Diffusion coefficient of a lattice gas whose particles have two internal states

Each site of an infinite chain is empty (0) or holds one particle, in state X or Y. Strings of adjacent sites change at these rates, which add where two rules make the same change:
X0 ⇌ 0X: 2 both ways
X ⇌ Y: 1/2 forward, 1 back
XY ⇌ YY: 1 forward, 2 back
YX ⇌ YY: 1 forward, 2 back
In equilibrium the sites are independent, and 0, X, Y have probabilities 1/4, 1/2, 1/4. Particles are conserved, so there is no gap: if nothing else is conserved, hydrodynamics predicts that a wave of small wave number k relaxes at the rate Dk². Bound the Green–Kubo coefficient D.

Bounds are rounded outwards (lower ones down, upper ones up). Percentages come from the printed bounds, and the one after “at least” is rounded down.

The density is 3/4, and the particle number's variance per site is χ = 3/16. By the Varadhan–Spohn formula, Dχ is the infimum of ΣPc(d + δG)². The sum is over the forward moves, of probability P, rate c and particle displacement d, and δG is the change in any weighted count G of local patterns. G = 0 gives Dχ ≤ (1/8)(2) = 1/4, so D ≤ 4/3.

Upper bounds. Let N count a pattern, with * for any site. Scaling one count optimally removes b²/A, where b = ΣPc·d·δG and A = ΣPc·δG². For G = N(XY) − N(YX), the flux Pc splits by (d, δG), apart from (0, 0), as (0, −1): 5/64, (0, 1): 5/64, (1, 0): 9/64, (1, 1): 3/32, (1, 2): 1/64. The distinct gains from a pattern of up to 3 sites that contains no 0, alone or less its mirror image:
G | b | A | D ≤
N(XY) | 1/16 | 9/32 | 1.260
N(XXY) | 1/32 | 5/32 | 1.300
N(XYY) | 1/64 | 53/256 | 1.328
N(XY) − N(YX) | 1/8 | 5/16 | 1.067
N(XXY) − N(YXX) | 1/16 | 3/16 | 1.223
N(XYY) − N(YYX) | 1/32 | 23/128 | 1.305
Together, N(XY) − N(YX) and N(XXY) − N(YXX) have A = [[5,1], [1,3]]/16 and b = (1/8, 1/16). The weights −A⁻¹b = (−5/14, −3/14) remove b·A⁻¹b, and give D ≤ 1.024.

Lower bounds. Take other reversible rates a, of either sign, on the same moves, such that forward minus backward rates in a window equal h(window less its last site) − h(window less its first). Then ΣPa·δG = 0 for every G, and Cauchy–Schwarz gives Dχ ≥ (ΣPad)²/Σ(Pa²/c).
With each rule padded to 2 sites (an odd extra site goes on the right), take a = 1 for X0→0X (c = 2), 1 for XY→YY (c = 3/2), −1 for YX→YY (c = 1), and otherwise 0. Here c counts only the rules as padded. Then h = [X], where brackets test a pattern. So Dχ ≥ (1/8)²/(13/48), and D ≥ 4/13.
With each rule padded to 3 sites (an odd extra site goes on the right), take a = 7 for X00→0X0 (c = 2), 7 for X0X→0XX (c = 2), 7 for X0Y→0XY (c = 2), 2 for 0XX→0YX (c = 1/2), 2 for 0XY→0YY (c = 1/2), −2 for XX0→XY0 (c = 1/2), −3 for YX0→YY0 (c = 3/2), −1 for YXX→YYX (c = 3/2), −1 for YXY→YYY (c = 3/2), 1 for XY0→YY0 (c = 1), 1 for XYX→YYX (c = 1), 1 for XYY→YYY (c = 1), and otherwise 0. Here c counts only the rules as padded. Then h = 7[X*] − 2[XX] − 2[XY] + 4[YX] + 4[YY]. So Dχ ≥ (7/8)²/(75/16), and D ≥ 196/225.

Optimizing over all patterns, or all such rates, within a window:
sites | independent choices of a | D ≥ | D ≤ | seconds
2 | 1 | 0.3076 | 1.067 | <0.01
3 | 3 | 0.8714 | 1.013 | <0.01
4 | 10 | 0.9332 | 1.004 | 0.04
5 | 28 | 0.9849 | 1.0023 | 0.5
6 | 87 | 0.9930 | – | 0.8

So 0.9930 ≤ D ≤ 1.0023, a width of 0.93% of the upper bound. The uncorrelated estimate G = 0 is too high by at least 33%. With the same rates at other densities (a on 5 sites, G on 4):
density | bound from G = 0 | D ≥ | D ≤
1/4 | 1.334 | 1.207 | 1.217
1/2 | 1.334 | 1.091 | 1.107
9/10 | 1.334 | 0.9239 | 0.9443
27/28 | 1.334 | 0.8984 | 0.9194